Bottom of the lowest band, from local energies, in a one-dimensional lattice with a centre of inversion

A particle in the infinite continuum has H = −∇² + V, where

V = 0.8 C₁ − 0.4 C₂ − 0.3 C₃
C₁ = cos x
C₂ = cos 3x
C₃ = cos 4x

Here x is the position times the lattice's wave number b, and energies are in units of ħ²b²/2m. Bound the least energy E₀, which is measured from V's mean.

Bounds are rounded outwards (lower ones down, upper ones up). Percentages come from the printed numbers.

Term by term V ≥ −(0.8×1 + 0.4×1 + 0.3×1) = −1.5, and subdividing the cell proves V ≥ v = −0.701. To improve on E₀ ≥ −0.701, write H = (∇ + ∇S)†·(∇ + ∇S) + ε, with S real and periodic. Here ε = V + ∇²S − |∇S|² is the local energy of exp(−S). The first term is nonnegative and annihilates exp(−S), so min ε ≤ E₀ ≤ max ε (Barta).

Build S from C₁, C₂ and C₃. Each symmetrized wave C below has −∇²C = tC, so its coefficient in ∇Cᵢ·∇Cⱼ is that in CᵢCⱼ times (tᵢ + tⱼ − t)/2.

wave | t | size at most
C₁ | 1 | 1
C₂ | 9 | 1
C₃ | 16 | 1
C₄ = cos 2x | 4 | 1
C₅ = cos 5x | 25 | 1
C₆ = cos 6x | 36 | 1
C₇ = cos 7x | 49 | 1
C₈ = cos 8x | 64 | 1

C₁² = 1/2 + (1/2) C₄, so |∇C₁|² = 1/2 − (1/2) C₄
C₁C₂ = (1/2) C₄ + (1/2) C₃, so ∇C₁·∇C₂ = (3/2) C₄ − (3/2) C₃
C₁C₃ = (1/2) C₂ + (1/2) C₅, so ∇C₁·∇C₃ = 2 C₂ − 2 C₅
C₂² = 1/2 + (1/2) C₆, so |∇C₂|² = 9/2 − (9/2) C₆
C₂C₃ = (1/2) C₁ + (1/2) C₇, so ∇C₂·∇C₃ = 6 C₁ − 6 C₇
C₃² = 1/2 + (1/2) C₈, so |∇C₃|² = 8 − 8 C₈

For S = s₁C₁ + s₂C₂ + s₃C₃, ε has mean −0.5 s₁² − 4.5 s₂² − 8 s₃², and its terms include C₁ times 0.8 − s₁ − 12 s₂s₃, C₂ times −0.4 − 9 s₂ − 4 s₁s₃ and C₃ times −0.3 − 16 s₃ + 3 s₁s₂.

The coefficients 0.8, −2/45 and −0.01875 would make ∇²S cancel V. Tuned for a term-by-term estimate, S = 0.4 C₁ − 0.04 C₂ − 0.022 C₃ gives
ε = −0.091072 + 0.38944 C₁ − 0.0048 C₂ + 0.004 C₃ + 0.128 C₄ − 0.0352 C₅ + 0.0072 C₆ + 0.01056 C₇ + 0.003872 C₈.
The waves add up to at most 0.5831 in size, so E₀ ≥ −0.675.

Tuned for the true minimum, S = 0.45 C₁ − 0.042 C₂ − 0.019 C₃ gives
ε = −0.112076 + 0.340424 C₁ + 0.0122 C₂ − 0.0527 C₃ + 0.15795 C₄ − 0.0342 C₅ + 0.007938 C₆ + 0.009576 C₇ + 0.002888 C₈.
At x = π/2, ε ≈ −0.328, and subdivision proves −0.333 ≤ ε ≤ 0.34 everywhere.

Since min ε is concave in S, it can be maximized numerically, and then proved by subdivision. The listed waves join S in order of their terms' sizes in the last ε above. The shortfall is measured from the upper end of −0.26127581 ≤ E₀ ≤ −0.26127580, which Ritz's method and a Schur complement give in 56 fully symmetric functions (the ground state is positive, so it has that symmetry).

waves in S | rounded coefficients of C₁, C₂, C₃ | E₀ ≥ | relative shortfall | time
C₁, C₂ and C₃ | 0.46, −0.042, −0.019 | −0.332 | 27% | 24 ms
+ C₄, C₅ | 0.67, −0.026, −0.019 | −0.273 | 4.5% | 27 ms
+ C₆, C₇, C₈ | 0.69, −0.026, −0.021 | −0.26194 | 0.25% | 29 ms
+ 8 more from the previous row's ε | 0.70, −0.026, −0.021 | −0.26127592 | 4.6×10⁻⁵% | 57 ms

The dual of the first row minimizes the energy over densities subject only to the uncertainty relation ⟨−∇²⟩ ≥ (1/4) ⟨C₁⟩²/⟨1/2 − (1/2) C₄⟩ and those for other mixtures of C₁, C₂ and C₃. These means are uncertified:

mean of | relaxed density | ground state
C₁ | −0.54 | −0.53
C₂ | 0.072 | 0.016
C₃ | 0.030 | 0.001
−∇² | 0.14 | 0.17

Second-order perturbation theory gives −0.8²×(1/2)/1 − 0.4²×(1/2)/9 − 0.3²×(1/2)/16 ≈ −0.3317, which is provably too low, by about 27% of |E₀|.